Kambe's coupling scheme for a Heisenberg magnet on a graph of six sites and 14 bonds

Site i has spin sᵢ and spin vector Sᵢ (ħ = 1). Find the lowest eigenvalue E₀, and the fields h at which the magnetization jumps when −hΣᵢ Sᵢᶻ is added, for
  (a) H = 6S₁·S₂ + 3S₁·S₃ + 3S₁·S₄ + 3S₁·S₅ + 3S₁·S₆ + 3S₂·S₃ + 3S₂·S₄ + 3S₂·S₅ + 3S₂·S₆ + 3S₃·S₅ + 3S₃·S₆ + 3S₄·S₅ + 3S₄·S₆ + 5S₅·S₆, with all spins 1/2
  (b) H = −2S₁·S₂ + 3S₁·S₃ + 3S₁·S₄ + 3S₁·S₅ + 3S₁·S₆ + 3S₂·S₃ + 3S₂·S₄ + 3S₂·S₅ + 3S₂·S₆ + 3S₃·S₅ + 3S₃·S₆ + 3S₄·S₅ + 3S₄·S₆ + 4S₅·S₆, with spin 1/2 on sites 1, 2, 5 and 6; 1 on sites 3 and 4
  (c) H = 5S₁·S₂ + 3S₁·S₃ + 3S₁·S₄ + S₁·S₅ + S₁·S₆ + 3S₂·S₃ + 3S₂·S₄ + S₂·S₅ + S₂·S₆ + S₃·S₅ + S₃·S₆ + S₄·S₅ + S₄·S₆ + 4S₅·S₆, with spin 1/2 on sites 1, 2, 5 and 6; 1 on sites 3 and 4
  (d) H = 2S₁·S₂ − S₁·S₃ − S₁·S₄ + 3S₁·S₅ + 3S₁·S₆ − S₂·S₃ − S₂·S₄ + 3S₂·S₅ + 3S₂·S₆ + 3S₃·S₅ + 3S₃·S₆ + 3S₄·S₅ + 3S₄·S₆ − S₅·S₆, with all spins 1

(a) Let A = S₁ + S₂, B = S₃ + S₄, C = A + B, D = S₅ + S₆, S = C + D. Then
  H = 6S₁·S₂ + 3A·B + 5S₅·S₆ + 3C·D = (3/2)A² − (3/2)B² + D² + (3/2)S² − 33/4.
These squares commute, a group of spin p has the square p(p + 1), and only the triangle rule ties their spins. For each spin of each group, keep the least sum of the terms within it, with the spins of its two parts that reach it:
  For A, spin 0 gives 0; 1 gives 3
  For B, spin 0 gives 0; 1 gives −3
  For C, spin 0 from (0, 0) gives 0; 1 from (0, 1) gives −3; 2 from (1, 1) gives 3 − 3 = 0
  For D, spin 0 gives 0; 1 gives 2
  For S, spin 0 from (1, 1) gives −3 + 2 = −1; 1 from (1, 0) gives −3 + 3 = 0; 2 from (1, 1) gives −3 + 2 + 9 = 8; 3 from (2, 1) gives 2 + 18 = 20

So E₀ = −1 − 33/4 = −37/4, at total spin 0. Minimizing each square separately would give −45/4, 22% too low. The slopes of the lower convex hull of the last line are the fields: the magnetization jumps to 1 at h = 1, to 2 at h = 8 and to 3 at h = 12.

(b) With the same groups,
  H = −2S₁·S₂ + 3A·B + 4S₅·S₆ + 3C·D = −(5/2)A² − (3/2)B² + (1/2)D² + (3/2)S² − 3/2.
The least partial sums are
  For A, spin 0 gives 0; 1 gives −5
  For B, spin 0 gives 0; 1 gives −3; 2 gives −9
  For C, spin 0 from (1, 1) gives −5 − 3 = −8; 1 from (1, 2) gives −5 − 9 = −14; 2 from (1, 2) gives −5 − 9 = −14; 3 from (1, 2) gives −5 − 9 = −14
  For D, spin 0 gives 0; 1 gives 1
  For S, spin 0 from (1, 1) gives −14 + 1 = −13; 1 from (1, 0) gives −14 + 3 = −11; 2 from (2, 0) gives −14 + 9 = −5; 3 from (3, 0) gives −14 + 18 = 4; 4 from (3, 1) gives −14 + 1 + 30 = 17

So E₀ = −13 − 3/2 = −29/2, at total spin 0. Minimizing each square separately would give −31/2, 6.9% too low. The magnetization jumps to 1 at h = 2, to 2 at h = 6, to 3 at h = 9 and to 4 at h = 13.

(c) With the same groups,
  H = 5S₁·S₂ + 3A·B + 4S₅·S₆ + C·D = A² − (3/2)B² + C² + (3/2)D² + (1/2)S² − 27/4.
The least partial sums are
  For A, spin 0 gives 0; 1 gives 2
  For B, spin 0 gives 0; 1 gives −3; 2 gives −9
  For C, spin 0 from (1, 1) gives 2 − 3 = −1; 1 from (1, 2) gives 2 − 9 + 2 = −5; 2 from (0, 2) gives −9 + 6 = −3; 3 from (1, 2) gives 2 − 9 + 12 = 5
  For D, spin 0 gives 0; 1 gives 3
  For S, spin 0 from (1, 1) gives −5 + 3 = −2; 1 from (1, 0) gives −5 + 1 = −4; 2 from (2, 0) gives −3 + 3 = 0; 3 from (2, 1) gives −3 + 3 + 6 = 6; 4 from (3, 1) gives 5 + 3 + 10 = 18

So E₀ = −4 − 27/4 = −43/4, at total spin 1. Minimizing each square separately would give −63/4, 47% too low. The magnetization jumps to 2 at h = 4, to 3 at h = 6 and to 4 at h = 12.

(d) With the same groups,
  H = 2S₁·S₂ − A·B − S₅·S₆ + 3C·D = (3/2)A² + (1/2)B² − 2C² − 2D² + (3/2)S² − 2.
The least partial sums are
  For A, spin 0 gives 0; 1 gives 3; 2 gives 9
  For B, spin 0 gives 0; 1 gives 1; 2 gives 3
  For C, spin 0 from (0, 0) gives 0; 1 from (0, 1) gives 1 − 4 = −3; 2 from (0, 2) gives 3 − 12 = −9; 3 from (1, 2) gives 3 + 3 − 24 = −18; 4 from (2, 2) gives 9 + 3 − 40 = −28
  For D, spin 0 gives 0; 1 gives −4; 2 gives −12
  For S, spin 0 from (2, 2) gives −9 − 12 = −21; 1 from (3, 2) gives −18 − 12 + 3 = −27; 2 from (4, 2) gives −28 − 12 + 9 = −31; 3 from (4, 2) gives −28 − 12 + 18 = −22; 4 from (4, 2) gives −28 − 12 + 30 = −10; 5 from (4, 2) gives −28 − 12 + 45 = 5; 6 from (4, 2) gives −28 − 12 + 63 = 23

So E₀ = −31 − 2 = −33, at total spin 2. Minimizing each square separately would give −54, 64% too low. The magnetization jumps to 3 at h = 9, to 4 at h = 12, to 5 at h = 15 and to 6 at h = 18.